Rydberg blockade on a 14-site patch of the honeycomb lattice, at detuning Δ = 1

14 atoms sit on a triangular grid of spacing 1 (dots are empty):
 1   .   .
   2   .
 3   .   4
   5   6
 7   .   8
   9  10
11   .  12
  13   .
14   .   .
A radius of 1.3 blockades 14 pairs: 1–2, 2–3, 3–5, 4–6, 5–6, 5–7, 6–8, 7–9, 8–10, 9–10, 9–11, 10–12, 11–13, 13–14. No such pair may be doubly excited. In units of half the Rabi frequency, H = −Σ σˣᵢ − Δk on the allowed configurations, where k counts excited atoms and Δ = 1. Bound the lowest energy E₀.

Bounds, including those on Hψ/ψ, ⟨k⟩ and the cliques' levels, are rounded outwards (lower ones down, upper ones up). Widths come from the printed bounds.

Keeping the blockade only inside the cliques {1,2}, {3,5}, {4,6}, {7}, {8}, {9,11}, {10,12}, {13,14} enlarges the space, which can only lower the energy. Each clique is then a superatom whose drive grows as √size, with lowest level −(1 + √(1 + 4×2))/2 = −2 and −(1 + √(1 + 4×1))/2 > −1.619, so E₀ ≥ −6×2 − 2×1.619 = −15.238.

Off-diagonal elements are ≤ 0, so E₀ ≥ min Hψ/ψ for any ψ > 0 (Barta). The N(k) configurations with k excitations leave at most F(k) atoms free to be excited. Take ψ = 1.07ᵏ. Then Hψ/ψ (last column) is lowest for an excited set that leaves the most free:
k | N | such a set | its free atoms | F | −k/1.07 − k − 1.07F ≥
0 | 1 | {} | {1…14} | 14 | −14.98
1 | 14 | {1} | {3…14} | 12 | −14.78
2 | 77 | {1,3} | {4,6…14} | 10 | −14.57
3 | 214 | {4,8,12} | {1,2,3,5,7,9,11,13,14} | 9 | −15.44
4 | 322 | {1,4,8,12} | {3,5,7,9,11,13,14} | 7 | −15.23
5 | 262 | {1,3,4,8,12} | {7,9,11,13,14} | 5 | −15.03
6 | 110 | {1,3,4,7,8,12} | {11,13,14} | 3 | −14.82
7 | 21 | {1,3,4,7,8,11,12} | {14} | 1 | −14.62
8 | 1 | {1,3,4,7,8,11,12,14} | {} | 0 | −15.48
So this ψ gives E₀ ≥ −15.48. From above, ψ = 1.2ᵏ weights the rows by N×1.44ᵏ ≈ 1, 20.2, 160, 639, 1385, 1622, 981, 270, 18.5. The unrounded weights give ⟨k⟩ ≥ 4.675, so E₀ ≤ −(1 + 2/1.2)⟨k⟩ ≤ −12.46.

Now let ψ be any function of k. Barta gives E₀ ≥ −14.99 if every ratio r(k) = ψ(k+1)/ψ(k) has F(k)r(k) ≤ 14.99 − k − k/r(k−1). Rounding each down:
  r(0) = 14.99/14 → 1.0707
  r(1) = (14.99 − 1 − 1/1.0707)/12 → 1.088
  r(2) = (14.99 − 2 − 2/1.088)/10 → 1.1151
  r(3) = (14.99 − 3 − 3/1.1151)/9 → 1.0332
  r(4) = (14.99 − 4 − 4/1.0332)/7 → 1.0169
  r(5) = (14.99 − 5 − 5/1.0169)/5 → 1.0146
  r(6) = (14.99 − 6 − 6/1.0146)/3 → 1.0254
  r(7) = (14.99 − 7 − 7/1.0254)/1 → 1.1633
and finally 14.99 − 8 − 8/1.1633 ≈ 0.11 ≥ 0. This is a tridiagonal eigenproblem with squared off-diagonals (k+1)F(k) = 14, 24, 30, 36, 35, 30, 21, 8. Rayleigh's upper bound replaces F(k) by its mean (k+1)N(k+1)/N(k), giving 14, 2²×77/14 ≈ 22.0, 3²×214/77 ≈ 25.0, 4²×322/214 ≈ 24.1, 5²×262/322 ≈ 20.3, 6²×110/262 ≈ 15.1, 7²×21/110 ≈ 9.35, 8²×1/21 ≈ 3.05.

Or each excited atom brings its own factor:
atoms | neighbours | factor | true occupation ≈
1, 14 | 1: {2} | 1.21 | 0.66
4, 12 | 4: {6} | 1.34 | 0.68
2, 13 | 2: {1,3} | 0.78 | 0.04
3, 11 | 3: {2,5} | 1.21 | 0.60
7 | 7: {5,9} | 1.21 | 0.58
8 | 8: {6,10} | 1.34 | 0.64
5, 9 | 5: {3,6,7} | 0.78 | 0.05
6, 10 | 6: {4,5,8} | 0.62 | 0.02
Of the 1022 configurations, none is worse than the first of these three:
  none excited, all free: −5×1.21 − 4×0.78 − 3×1.34 − 2×0.62 ≥ −14.430
  {4,8,12} excited, {1,2,3,5,7,9,11,13,14} free: −3 − 3/1.34 − 5×1.21 − 4×0.78 ≥ −14.409
  {1,3,7,11,14} excited, {4,6,8,10,12} free: −5 − 5/1.21 − 3×1.34 − 2×0.62 ≥ −14.393
So E₀ ≥ −14.430, against −15.48 with one factor.

Barta's and Rayleigh's bounds, each optimized separately, with parameters counted after symmetry and widths relative to the 5.2289 that driving provably gains below −8:
  ψ(k), from the two tridiagonal eigenvalues (8 parameters): [−14.9877, −12.5131], 47%
  a factor per excited atom (8 parameters): [−14.3877, −13.2017], 23%
  × a function of k (15 parameters): [−14.2152, −13.2052], 19%
  × a factor per free atom (21 parameters, 0.2 s): [−13.3432, −13.2261], 2.2%
  × pair factors at distance 2 in the blockade graph (27 parameters, 0.1 s): [−13.3291, −13.2261], 2.0%
  eigenvector (all 1022 configurations): [−13.2290, −13.2289]

Eigenvectors also give E₀ ≥ −11.9646 at Δ = 0.75 and −14.6206 at 1.25. By concavity in Δ, the ground state's ⟨k⟩ lies between 4(13.2289 − 11.9646) = 5.0572 and 4(14.6206 − 13.2289) = 5.5668.